Choosing N-representability conditions beyond P, Q and G: 8 electrons in 6 orbitals of trioxidane

Trioxidane (H₂O₃, SMILES OOO, with its heavy atoms numbered from the left). Bond lengths in Å: O2–O3 1.39; O3–H5 0.97. We keep 8 electrons in 6 localized RHF/cc-pVDZ orbitals, and freeze the other 18. Filled in the mean field: 1 = σ(O3–H5), 2 = σ(O2–O3), 3 = p(O2), 4 = p(O3). Empty: 5 = σ*(O2–O3), 6 = σ*(O3–H5).

H = Σ h_pq E_pq + ½ Σ (pq|rs)(E_pq E_rs − δ_qr E_ps), where E_pq = a_p†a_q + b_p†b_q, and a and b annihilate up and down electrons. Our bounds are for this finite model, defined by these rounded integrals, with h_pq = h_qp, (pq|rs) = (qp|rs) = (rs|pq) and all others zero. Repulsion integrals under 8 were replaced by their mean field. All energies are in millihartree.
h11 = −4825, h22 = −5042, h33 = −3877, h44 = −4406, h55 = −4179, h66 = −3263, h12 = −302, h13 = −68, h14 = 2, h15 = 154, h16 = −698, h23 = −32, h24 = −4, h25 = 238, h26 = 33, h34 = 3, h36 = 5, h56 = −2
(11|11) = 876, (11|22) = 524, (11|33) = 319, (11|44) = 665, (11|55) = 529, (11|66) = 707, (22|22) = 787, (22|33) = 596, (22|44) = 577, (22|55) = 722, (22|66) = 443, (33|33) = 815, (33|44) = 342, (33|55) = 591, (33|66) = 289, (44|44) = 777, (44|55) = 582, (44|66) = 550, (55|55) = 718, (55|66) = 449, (66|66) = 661
(12|12) = 29, (14|14) = 64, (15|15) = 31, (16|16) = 173, (23|23) = 35, (24|24) = 31, (25|25) = 222, (26|26) = 15, (35|35) = 29, (45|45) = 28, (46|46) = 25, (56|56) = 18
(11|12) = 11, (11|13) = −10, (11|15) = −13, (11|16) = 106, (11|23) = 17, (11|25) = −155, (11|26) = 18, (11|36) = 9, (22|12) = 48, (22|13) = 10, (22|15) = −40, (22|16) = 114, (22|25) = 15, (22|26) = −8, (33|12) = 22, (33|15) = −24, (33|16) = 34, (33|25) = 187, (33|26) = −12, (33|36) = −24, (44|12) = 20, (44|15) = −13, (44|16) = 169, (44|25) = −171, (44|26) = −10, (44|56) = 20, (55|12) = 32, (55|15) = −28, (55|16) = 128, (55|26) = −12, (55|36) = −8, (55|56) = 8, (66|13) = −10, (66|16) = 21, (66|23) = 11, (66|25) = −120, (66|26) = 16, (66|36) = 12, (66|56) = 9
(12|15) = −29, (12|16) = 16, (12|26) = 12, (12|56) = −16, (14|24) = 17, (14|45) = −14, (14|46) = 31, (15|16) = −8, (15|26) = −14, (15|56) = 19, (16|25) = −67, (16|26) = −15, (16|56) = 10, (23|35) = 29, (24|45) = −26, (25|36) = −11, (25|56) = −11, (26|56) = −15

How cheaply can we bound the energy E of the lowest singlet to within 0.3? The variational 2-RDM (two-electron reduced density matrix) lower bound, or bootstrap, is a semidefinite program. Its unknowns are the one- and two-body moments (expectation values), and it minimizes ⟨H⟩ under conditions that the true state meets. The moments that it finds, the minimizer, need not be those of any state. They can be taken real, and averaged over spin rotations. We start with the sum rules ⟨N⟩ = 8, ⟨E_pq N⟩ = 8⟨E_pq⟩ and ⟨S²⟩ = 0, and with ⟨O†O⟩ ≥ 0 for every O that removes two electrons (the P condition), adds two (Q) or moves one (G). At each step we try further conditions, going on to larger ones, up to a limit, if none gains much. We shortlist them by their results, and from that list keep the cheapest that meets the target, or else the cheapest that gains at least half as much as the best.

For orbital 1, say, α1 = a1†a1, β1 = b1†b1, α1′ = 1 − α1, n1 = E11, m1 = 2 − n1, S1 is its spin, and z1, s1 and d1 project on zero, single and double occupation. A configuration lists the number of electrons in each orbital. The upper bound comes from a trial state, here the lowest singlet eigenvector, at −21321.687. Its main configurations, with their weights rounded down, are 222200 97.3%, 202220 1.5%, 022202 0.65%, 112211 0.20%, 220220 0.04%, 222020 0.04%. Numbers are computed in floating point unless they are called proved. Proved bounds are rounded outwards. Unproved energies and gains can be off by 1 in their last digit, as we round them so that they add up. Working uses the printed numbers, an expectation value given without working uses the unrounded moments, and a 0 may be a small number rounded.

Step 1. P, Q and G give −21323.369, which leaves a gap of 1.682. We show a few of the moments, rounded, in units of 10⁻⁴. We mostly pick ones that differ a lot from the trial state's, or that a test below depends on.
moment | meaning | trial state | minimizer
d5 | σ*(O2–O3) doubly occupied | 173 | 183
z1 | σ(O3–H5) empty | 68 | 76
m1n5 | holes in σ(O3–H5) times electrons in σ*(O2–O3) | 39 | 100
n5n6 | electrons in σ*(O2–O3) times electrons in σ*(O3–H5) | 29 | 110
S1·S2 | spin correlation of σ(O3–H5) and σ(O2–O3) | −12 | −15
S1·S5 | spin correlation of σ(O3–H5) and σ*(O2–O3) | 5 | 11
E61² | a pair from σ(O3–H5) to σ*(O3–H5) | −1624 | −1682
Against the trial state, the minimizer changes the terms of H that move no electrons by +2.02. Among the others, it saves most on moving a pair from σ(O3–H5) to σ*(O3–H5) (−1.00), then two electrons from σ(O3–H5) and σ(O2–O3) to σ*(O2–O3) and σ*(O3–H5) (−0.94), then a pair from σ(O2–O3) to σ*(O2–O3) (−0.72).
With K = n5 + n6 electrons excited, ⟨K(K − 1)⟩/⟨K⟩ would be 1 for double excitations alone. It is 1.02 in the trial state and 1.32 in the minimizer, whose excitations come in larger bunches.

Erdahl's T2 condition is ⟨O†O + OO†⟩ ≥ 0 for any sum O of products of a creator followed by two annihilators. The three-body terms cancel. The negative eigenvalues of the whole T2 matrix, over spin orbitals, add up to −1290 in those units, with most weight on products of the orbitals 1†36 (5%), 2†16 (5%), 5†16 (5%) and 6†25 (5%).

To find the numbered tests, we scan thousands of simple inequalities at the minimizer, and pick a few that it breaks, favouring short ones with a large estimated gain.

(1) The spin of σ(O3–H5) can't pair fully with σ(O2–O3) and σ*(O3–H5) at once. They have spin j ≤ 1, and its product with a spin ½ is at least −(j + 1)/2. So S1·(S2 + S6) ≥ −s1.
⟨s1 + S1·S2 + S1·S6⟩ = 21 + (−15) + (−12) = −6, which is impossible. The trial state gives 2.6.

(2) The spin of σ(O3–H5) can couple to σ*(O2–O3) only while that holds one electron, and S1·S5 is −¾ in a singlet and ¼ in a triplet. So S1·S5 ≤ ¼ s5.
⟨¼ s5 − S1·S5⟩ = ¼(18) − 11 = −6.5, which is impossible. The trial state gives 0.8.

T2′ extends T2 by letting each of its two squares add its own single annihilators, on any of the same orbitals, to O. Braces limit O to some orbitals. Three sets in braces give the orbitals for each of O's three factors. Doublet or quartet limits O to that spin. We can ask that a few orbitals have a positive reduced density matrix, with only the electron numbers and spins that the other orbitals can complete. Its higher moments are new unknowns, shared with any other condition on those orbitals.
A condition's cost is its number of Lagrange multipliers: one for an equation or inequality, and r(r + 1)/2 for each spin block with r rows, which makes 2034 for P, Q and G. Its least eigenvalue is that of its matrix at the current minimizer, in the moments' units, with a row for each distinct product of operators. Its gain is the rise in the bound when we add it and solve again. A density matrix has a row for each allowed state. Higher moments are chosen to make the least eigenvalue as large as possible, even where kept conditions share them.
To search for good orbitals for a type of condition, we estimate the gains of many choices, solve with up to three of the most promising, and list the best. Other candidates may just take the orbitals of a numbered test. In all we solve with 16 conditions, and list 8.
condition | cost | least eigenvalue | gain
density matrix of {1,5} | 15 | −3.4 | 0.063
T2 on {1,2}†{1}{5,6} | 46 | −11 | 0.238
(1) for every choice of orbitals | 60 | – | 0.106
T2′ on {1,5} | 81 | −13 | 0.060
density matrix of {1,2,6} | 91 | −1.1 | 0.528
density matrix of {1,5,6} | 91 | −1.9 | 0.568
doublet T2 on {1,2,5}†{1,6}{1,5,6} | 300 | −15 | 0.473
quartet T2 on {1,2,5,6} | 300 | −14 | 1.085
We keep the density matrix of {1,5,6}, and the gap falls to 1.114.

Step 2.
moment | meaning | trial state | minimizer
m1n6 | holes in σ(O3–H5) times electrons in σ*(O3–H5) | 297 | 319
n5n6 | electrons in σ*(O2–O3) times electrons in σ*(O3–H5) | 29 | 71
S3·S6 | spin correlation of p(O2) and σ*(O3–H5) | −1 | −4
E51E62 | electrons from σ(O3–H5) to σ*(O2–O3) and from σ(O2–O3) to σ*(O3–H5) | −116 | 18
E62E15 | electrons from σ(O2–O3) to σ*(O3–H5) and from σ*(O2–O3) to σ(O3–H5) | 3 | 14

The negative eigenvalues of T2 add up to −750, led by 5†16 (5%), 2†16 (4%), 5†25 (4%) and 6†56 (4%).

(3) This tests the amplitude for moving two electrons from σ(O2–O3) and σ*(O2–O3) to σ(O3–H5) and σ*(O3–H5) with the T2 operators u = b2†a2a5, v = b1†a1a5 and w = b2†a1a6, writing (u,v) for ⟨u†v + vu†⟩.
(u,u) = ⟨α2β2′α5 + α2′β2α5′⟩ = ⟨½ m2 − z2 + ⅔ S2·S5⟩ = ½(352) − 163 + ⅔(−13) ≈ 4.3
(v,v) = ⟨α1β1′α5 + α1′β1α5′⟩ = ⟨½ m1 − z1 + ⅔ S1·S5⟩ = ½(173) − 73 + ⅔(3) = 15.5
(w,w) = ⟨α1β2′α6 + α1′β2α6′⟩ = ⟨½ m1 − ¼ m1m2 − ¼ m1n6 + ¼ m2n6 + ⅓ S1·S2 + ⅓ S1·S6 + ⅓ S2·S6⟩ = ½(173) − ¼(49) − ¼(319) + ¼(57) + ⅓(−13) + ⅓(−12) + ⅓(6) ≈ 2.4
(u,v) = ⟨−a1†b2†b1a2⟩ = ⟨⅔ S1·S2⟩ = ⅔(−13) ≈ −8.7
(u,w) = ⟨a1†a6†a5a2⟩ = ⟨⅙ E12E65 − ⅙ E62E15⟩ = ⅙(13) − ⅙(14) ≈ −0.2
(v,w) = ⟨−a6†b1†b2a5⟩ = ⟨−⅓ E12E65 − ⅙ E62E15⟩ = −⅓(13) − ⅙(14) ≈ −6.7
For O = 4u + 3v + 3w, (O,O) = 16(4.3) + 9(15.5) + 9(2.4) + 24(−8.7) + 24(−0.2) + 18(−6.7) ≈ −104, which is impossible. The trial state gives 16.8.

T1 is like T2, but for products of three annihilators.
(4) This tests the amplitude for moving a pair from σ(O3–H5) to p(O3) with the T1 operators u = a1b1a6, v = a1a2b5 and w = a4b4a6.
(u,u) = ⟨α1β1α6 + α1′β1′α6′⟩ = ⟨½ n6 + z1 − ½ m1n6⟩ = ½(184) + 73 − ½(319) = 5.5
(v,v) = ⟨α1α2β5 + α1′α2′β5′⟩ = ⟨½ n5 + ¼ m1m2 − ¼ m1n5 − ¼ m2n5 + ⅓ S1·S2 − ⅓ S1·S5 − ⅓ S2·S5⟩ = ½(379) + ¼(49) − ¼(62) − ¼(680) + ⅓(−13) − ⅓(3) − ⅓(−13) = 15.25
(w,w) = ⟨α4β4α6 + α4′β4′α6′⟩ = ⟨½ n6 + z4 − ½ m4n6⟩ = ½(184) + 11 − ½(23) = 91.5
(u,v) = ⟨−a6†b1†b5a2⟩ = ⟨−⅙ E12E65 − ⅓ E62E15⟩ = −⅙(13) − ⅓(14) ≈ −6.8
(u,w) = ⟨a4†b4†b1a1⟩ = ⟨½ E41²⟩ = ½(41) = 20.5
(v,w) = 0
For O = 5u + 2v − w, (O,O) = 25(5.5) + 4(15.25) + 91.5 + 20(−6.8) − 10(20.5) − 4(0) = −51, which is impossible. The trial state gives 72. Mixing in 51/123 ≈ 41% of the trial state would repair it, so alone it can close at most that much of the gap.

(5) W = S3·S6 − S1·S3 vanishes unless p(O2) has an unpaired electron. If only orbital 6 has one too, W ≥ −¾, and if only 1 has, W ≥ −¼. If both have, W is 0 in the quartet and ±½√3 in the doublets. So, rounding down, W ≥ −⅞ s3.
⟨⅞ s3 + S3·S6 − S1·S3⟩ = ⅞(4) + (−4) − 2 = −2.5, which is impossible. The trial state gives 0.9.

We solve with 18 conditions, and list 9.
condition | cost | least eigenvalue | gain
(3) alone | 1 | – | 0.089
(4) alone | 1 | – | 0.013
T2′ on {3,6} | 81 | −1.1 | 0.007
density matrix of {1,2,5} | 91 | −0.24 | 0.228
density matrix of {1,3,6} | 91 | −0.33 | 0.029
T2 on {1,3,6}†{6}{2,5} | 99 | −8.2 | 0.064
T2 on {1,2}†{1,2}{5,6} | 172 | −5.0 | 0.227
quartet T2 on {1,2,5,6} | 300 | −8.5 | 0.554
doublet T2 on {2,5,6}†{1,5,6}{1,5,6} | 378 | −8.8 | 0.182
We keep quartet T2 on {1,2,5,6}, and the gap falls to 0.560.

Step 3. The unit is now 10⁻⁵.
moment | meaning | trial state | minimizer
z4 | p(O3) empty | 66 | 84
m3n6 | holes in p(O2) times electrons in σ*(O3–H5) | 27 | 195
n5n6 | electrons in σ*(O2–O3) times electrons in σ*(O3–H5) | 286 | 523
S2·S4 | spin correlation of σ(O2–O3) and p(O3) | 0 | −4
E51E62 | electrons from σ(O3–H5) to σ*(O2–O3) and from σ(O2–O3) to σ*(O3–H5) | −1158 | −646

The negative eigenvalues of T1 add up to −325, led by 255 (21%), 166 (15%), 366 (12%) and 455 (10%). Those of T2 add up to −3564, led by 1†36 (6%), 3†12 (5%), 2†46 (5%) and 2†36 (5%).

(6) W = 3 S2·S4 + 2 S4·S5 vanishes unless p(O3) has an unpaired electron. If only orbital 2 has one too, W ≥ −9/4, and if only 5 has, W ≥ −3/2. If both have, W is 5/4 in the quartet and −5/4 ± ½√7 in the doublets. So, rounding down, W ≥ −(21/8) s4.
⟨(21/8) s4 + 3 S2·S4 + 2 S4·S5⟩ = (21/8)(2) + 3(−4) + 2(−4) = −14.75, which is impossible. The trial state gives 0.1.

We solve with 31 conditions, and list 12. From a long list like this one we also drop some at random, but never the best of all.
condition | cost | least eigenvalue | gain
T2 on {4}†{4}{1,2,3,5} | 46 | −4.2 | 0.010
T2′ on {4,6} | 81 | −5.8 | 0.002
density matrix of {1,2,5} | 91 | −0.78 | 0.039
density matrix of {1,3,6} | 91 | −2.8 | 0.038
(6) for every choice of orbitals | 120 | – | 0.004
quartet T2 on {1,2,3,6} | 300 | −28 | 0.046
density matrix of {1,2,5,6} | 507 | −2.6 | 0.300
T1 on {1,2,3,4,5} | 875 | −35 | 0.068
T1 on {1,6}{1,2,4,6}{1,3,4,5,6} | 925 | −29 | 0.048
T2′ on {1,2,3,6}†{1,5}{1,5,6} | 981 | −12 | 0.071
quartet T2 on {2,3,4,6}†{1,3,4,5,6}{2,3,4,5,6} | 1830 | −30 | 0.124
all of T1 | 2695 | −39 | 0.182
We keep the density matrix of {1,2,5,6}, and the gap falls to 0.260.

These three additions cost 898, and meet the target. Leaving out each addition in turn would lose 0.000, 0.000 and 0.300. So quartet T2 on {1,2,5,6}, the costliest that the target can spare, could now be dropped, which would save 300 and leave a gap of 0.260. For comparison, P, Q and G would leave 0.763 with all of T1 at a cost of 2695, or 0.008 with all of T2′ at a cost of 30201.

For the conditions that we kept, the Lagrange multipliers write H as a constant plus terms with nonnegative expectation values (a sum-of-squares certificate, too long to print). Rounding them and the trial state, checking in exact arithmetic and rounding the result outwards proves −21321.948 ≤ E ≤ −21321.686.
Evaluating the certificate in the trial state shows where the remaining gap is, rounded so as to add up: 0.015 in P, 0.059 in Q, 0.118 in G, 0.006 in the density matrix of {1,5,6} and 0.062 in the density matrix of {1,2,5,6}. The other condition has under 0.001.